Making a bootstrap see the offset charge of a loop of three Josephson junctions

Superconducting islands 1 and 2 and the ground, 0, are joined by the junctions 1–0, 1–2 and 2–0. A junction of the default area, 1, has capacitance C and Josephson energy 1, in units of e²/2C. H = 4(n − g)ᵀc⁻¹(n − g) + V, where c is the capacitance matrix in units of C, nⱼ = −i ∂/∂φⱼ counts Cooper pairs, with no cut-off, the offset charges are g = (0.3, 0.5), and
  V = −cos φ₁ − cos φ₂ − cos(φ₁ − φ₂).
Bound the ground energy E₀.

Bounds, including those on the charging energy, ε and the shift, are rounded outwards (lower ones down, upper ones up). Gaps and percentages come from the printed numbers.

Here c = [2, −1; −1, 2], so the charging energy at g = 0 is (8n₁² + 8n₁n₂ + 8n₂²)/3. With the offsets it is (200n₁² + 200n₁n₂ + 200n₂² − 220n₁ − 260n₂ + 98)/75. With uⱼ = exp(iφⱼ), n − g has the same commutators as n, so squares alone can't prove more than the ground energy at g = 0. But charges are integers, which makes each of these products P nonnegative:
  n₁(n₁ − 1), n₂(n₂ − 1), (n₁ + n₂)(n₁ + n₂ − 1), (n₁ − n₂)(n₁ − n₂ + 1)

Subtracting
  0.1n₁(n₁ − 1) + 0.8n₂(n₂ − 1)
leaves the charging energy (385n₁² + 400n₁n₂ + 280n₂² − 425n₁ − 400n₂ + 196)/150, which is at least 0.2207 for all real n. Its offset can only raise the energy, so E₀ ≥ 0.2207 + min ε, where ε is the local energy of any exp F under (77n₁² + 80n₁n₂ + 56n₂²)/30 + V. Take
  F = 0.26 cos φ₁ + 0.38 cos φ₂ + 0.4 cos(φ₁ − φ₂)
  ∂₁F = −0.26 sin φ₁ − 0.4 sin(φ₁ − φ₂)
  ∂₂F = −0.38 sin φ₂ + 0.4 sin(φ₁ − φ₂)
  ε = (−54429 − 62060 cos φ₁ − 62840 cos φ₂ + 13013 cos 2φ₁ + 19760 cos(φ₁ + φ₂) − 63760 cos(φ₁ − φ₂) + 20216 cos 2φ₂ + 19240 cos(2φ₁ − φ₂) + 12160 cos(φ₁ − 2φ₂) + 21200 cos(2φ₁ − 2φ₂))/150000
A sum of squares proves ε ≥ −1.17, so E₀ ≥ −0.9493. On the charge states (−1, 1), (0, 0), (0, 1), (1, 0), (1, 1),
  H = [3.44, −0.5, −0.5, 0, 0; −0.5, 98/75, −0.5, −0.5, 0; −0.5, −0.5, 38/75, −0.5, −0.5; 0, −0.5, −0.5, 1.04, −0.5; 0, 0, −0.5, −0.5, 218/75],
and the vector (0.21, 0.57, 1, 0.66, 0.26) gives E₀ ≤ −0.33.

Level L imposes ⟨O†O⟩ ≥ 0 on products of up to L of V's exponentials, or up to L − 1 and one charge, and ⟨O†PO⟩ ≥ 0 on products of up to L − 1. The duals are checked exactly. The gap is the distance to the best upper bound, relative to the shift E₀(g) − E₀(0) ≈ 0.164.

L | free moments | lower bound without P | with P | gap | seconds
1 | 20 | −1.02 | −0.96 | 2.7 | 0.02
2 | 98 | −0.7102 | −0.5547 | 0.22 | 0.2
3 | 248 | −0.6832 | −0.5208 | 0.016 | 5

A trial state with all |nⱼ| ≤ 15 gives E₀ ≤ −0.5182. At g = 0, the last bound without P and a similar trial state put E₀(0) in [−0.6832, −0.6821], so the shift lies in [0.1613, 0.1650]. At level 2 the heaviest term with P is about 1.0 O†PO, with P = n₂(n₂ − 1) and O ≈ 1 − 0.1u₂ − 0.1u₂⁻¹ − 0.1u₁⁻¹ − 0.1u₁u₂⁻¹ − 0.1u₁⁻¹u₂, rounded to tenths and without any smaller terms.

kept at level 2 (selected cases) | lower bound | part of the full gain
no P | −0.7102 | 0%
only ⟨P⟩ ≥ 0 | −0.6845 | 16.5%
only single islands' P | −0.5688 | 90.9%
only P = n₁(n₁ − 1) | −0.6441 | 42.5%
only P = n₂(n₂ − 1) | −0.5936 | 75.0%
only P = (n₁ + n₂)(n₁ + n₂ − 1) | −0.6834 | 17.2%
everything | −0.5547 | 100%

The last optimum without P has ⟨n⟩ = g, and its least ⟨P⟩ is ⟨n₂(n₂ − 1)⟩ = −0.083, which no integer charge allows.

As the first offset varies:

g₁ | E₀, from level 2 and a trial state
0 | [−0.544, −0.516]
0.1 | [−0.550, −0.517]
0.2 | [−0.555, −0.518]
0.4 | [−0.550, −0.517]